Choosing moments to bound the energy of an open chain of 6 sites in the Hubbard model

The six sites have one orbital each, and the five bonds are 1–2–3–4–5–6. The Hamiltonian is H = −t Σ hᵢⱼ + U Σ nᵢ↑nᵢ↓, where hᵢⱼ = Σσ (c†ᵢσ cⱼσ + h.c.) hops along a bond. Here t = 1 and U = 4, so energies are in units of t.

E₀ is the lowest energy of this finite lattice model with four electrons. Which of 10 families of constraints raise a lower bound on it most?

Bounds are rounded outwards (lower ones down, upper ones up), and in the table of candidates, shares between 1.5% and 2% are rounded down. Unless stated otherwise, gaps and percentages come from the printed numbers.

The one-electron levels are ±1.802, ±1.247 and ±0.445, so four free electrons close a shell below a gap of 0.802, at a total of −6.10. With the interaction, the best determinant found, which breaks spin symmetry with |n↑ − n↓| up to 0.61, gives E₀ ≤ −3.7399, and a numerical eigenvector of spin 0 over 225 determinants gives E₀ ≤ −4.4220. Their difference, 0.6821, serves as the correlation energy.

A ground state makes the matrix ⟨A†B⟩ positive semidefinite for A, B in any list of operators, and has ⟨A†(Σnᵢ − 4)⟩ = 0, so the least ⟨H⟩ under these conditions is a lower bound. The first list has 1, cᵢσ, nᵢ, nᵢ↑nᵢ↓, cᵢ↑cᵢ↓, the spins Sᵢ and their adjoints. Averaging over spin rotations and the symmetry (1↔6, 2↔5, 3↔4) leaves 66 unknown moments, and the bound is −6.0979, which up to rounding is no better than dropping the interaction. No state has the optimal moments found. They make site 2 empty, single and double with probabilities p₀ = 0.108, p₁ = 0.892 and p₂ = 0.000, for which Cauchy–Schwarz limits √(⟨h₁₂⟩² + ⟨h₂₃⟩²) to √(8p₁)(√p₀ + √p₂) = 0.88, yet they have √(1.259² + 1.355²) = 1.85.

At site 2 the equations of motion are
  [c₂↑, H] = −c₁↑ − c₃↑ + 4n₂↓c₂↑,
  [n₂↓c₂↑, H] = 4n₂↓c₂↑ − (n₂↓c₁↑ − S⁻₂c₁↓ + c†₁↓c₂↑c₂↓) − (n₂↓c₃↑ − S⁻₂c₃↓ + c†₃↓c₂↑c₂↓).
They suggest some of these 10 candidates, each taken together with adjoints, spin-rotated images and i ↔ j:
- Hubbard operators: nᵢ↓cᵢ↑ on the 6 sites
- bond hops: c†ᵢσ cⱼσ′ on the 5 bonds
- spin-dressed electrons: Sᶻᵢcⱼ↑ + S⁻ᵢcⱼ↓ on the 5 bonds
- charge-dressed electrons: nᵢcⱼ↑ on the 5 bonds
- spin-3/2 operators: S⁺ᵢcⱼ↓ on the 5 bonds
- spin twists: Sᵢ×Sⱼ on the 5 bonds
- distant spin dressings: Sᶻᵢcₖ↑ + S⁻ᵢcₖ↓ on the 4 pairs i, k two bonds apart
- distant pairs: cᵢσ cₖσ′ on the 4 pairs i, k two bonds apart
- two-site density matrices: ρ ⪰ 0 on the 5 bonds
- three-site density matrices: ρ ⪰ 0 on the 4 connected triples

Each round tries every candidate left. The table gives the share of the remaining gap that it closes, and the best is kept. A row ends when its family is kept. We stop after six rounds. Figures for sets whose bounds aren't printed use unrounded values.

candidate | round 1 | round 2 | round 3 | round 4 | round 5 | round 6
Hubbard operators | 65% | 60% | 22% | 4%
bond hops | 78% | 66%
spin-dressed electrons | 0% | 49% | 23% | 0% | 34%
charge-dressed electrons | 9% | 28% | 0% | 0% | 24% | 28%
spin-3/2 operators | 0% | 3% | 0.3% | 0% | 0% | 0%
spin twists | 0% | 0% | 37%
distant spin dressings | 0% | 23% | 1.5% | 0% | 14% | 29%
distant pairs | 0% | 13% | 0.1% | 0% | 0% | 0%
two-site density matrices | 53% | 0% | 0% | 0% | 0% | 0%
three-site density matrices | 81%

round | added | moments | largest block | seconds for the kept set | E₀ ≥ | gap/correlation energy
1 | three-site density matrices | 216 | 8 | 0.1 | −4.7457 | 47%
2 | bond hops | 250 | 11 | 0.2 | −4.5319 | 16%
3 | spin twists | 260 | 11 | 0.2 | −4.4917 | 10%
4 | Hubbard operators | 270 | 11 | 0.1 | −4.4889 | 9.8%
5 | spin-dressed electrons | 308 | 11 | 0.1 | −4.4663 | 6.5%
6 | distant spin dressings | 363 | 15 | 0.1 | −4.4534 | 4.6%

The spin-dressed electrons work together with the three-site density matrices: they raise the bound by under 0.001 in round 1, but by 0.159 in round 2. Once the three-site density matrices are in, the gain from bond hops falls from 1.304 to 0.2138. Leaving one family out of the final set multiplies its gap by 2.4 (three-site density matrices), 1.41 (bond hops), 1.05 (spin twists), 1.75 (Hubbard operators), 1.84 (spin-dressed electrons) and 1.41 (distant spin dressings).

Here are some uncertified moments of the optima found, beside the symmetry-averaged trial state's.

moment | round 1 | round 2 | round 6 | trial state
⟨n₁⟩ | 0.638 | 0.615 | 0.621 | 0.624
⟨n₂⟩ | 0.693 | 0.702 | 0.708 | 0.714
⟨n₃⟩ | 0.669 | 0.682 | 0.671 | 0.661
⟨n₁↑n₁↓⟩ | 0.015 | 0.015 | 0.016 | 0.017
⟨n₂↑n₂↓⟩ | 0.043 | 0.053 | 0.055 | 0.058
⟨n₃↑n₃↓⟩ | 0.021 | 0.032 | 0.034 | 0.035
⟨h₁₂⟩ | 1.122 | 1.114 | 1.136 | 1.151
⟨h₂₃⟩ | 1.105 | 1.095 | 1.084 | 1.095
⟨h₃₄⟩ | 0.927 | 0.916 | 0.855 | 0.813
⟨S₁·S₂⟩ | −0.206 | −0.194 | −0.195 | −0.208
⟨S₂·S₃⟩ | −0.184 | −0.204 | −0.190 | −0.195
⟨S₃·S₄⟩ | −0.128 | −0.177 | −0.126 | −0.106

With the multipliers checked in interval arithmetic, the families kept give −4.4534 ≤ E₀ ≤ −4.4220. For other values of U, here is the bracket with the first list and Hubbard operators, and the share of it that one more family closes.

U | −8 | −2 | 1 | 2 | 8 | 16
E₀ ≤ | −17.536 | −7.967 | −5.477 | −5.017 | −3.864 | −3.486
E₀ ≥ | −17.805 | −8.141 | −5.552 | −5.259 | −4.860 | −4.773
bond hops | 2% | 27% | 45% | 51% | 48% | 46%
spin-dressed electrons | 35% | 56% | 80% | 81% | 78% | 76%
charge-dressed electrons | 51% | 55% | 68% | 67% | 66% | 63%
spin-3/2 operators | 0% | 0% | 0% | 0% | 0% | 0%
spin twists | 0% | 0% | 0% | 0% | 0% | 0%
distant spin dressings | 4% | 13% | 34% | 32% | 9% | 5%
distant pairs | 0% | 0% | 0% | 0% | 0% | 0%
two-site density matrices | 17% | 17% | 24% | 40% | 58% | 64%
three-site density matrices | 62% | 44% | 68% | 75% | 80% | 80%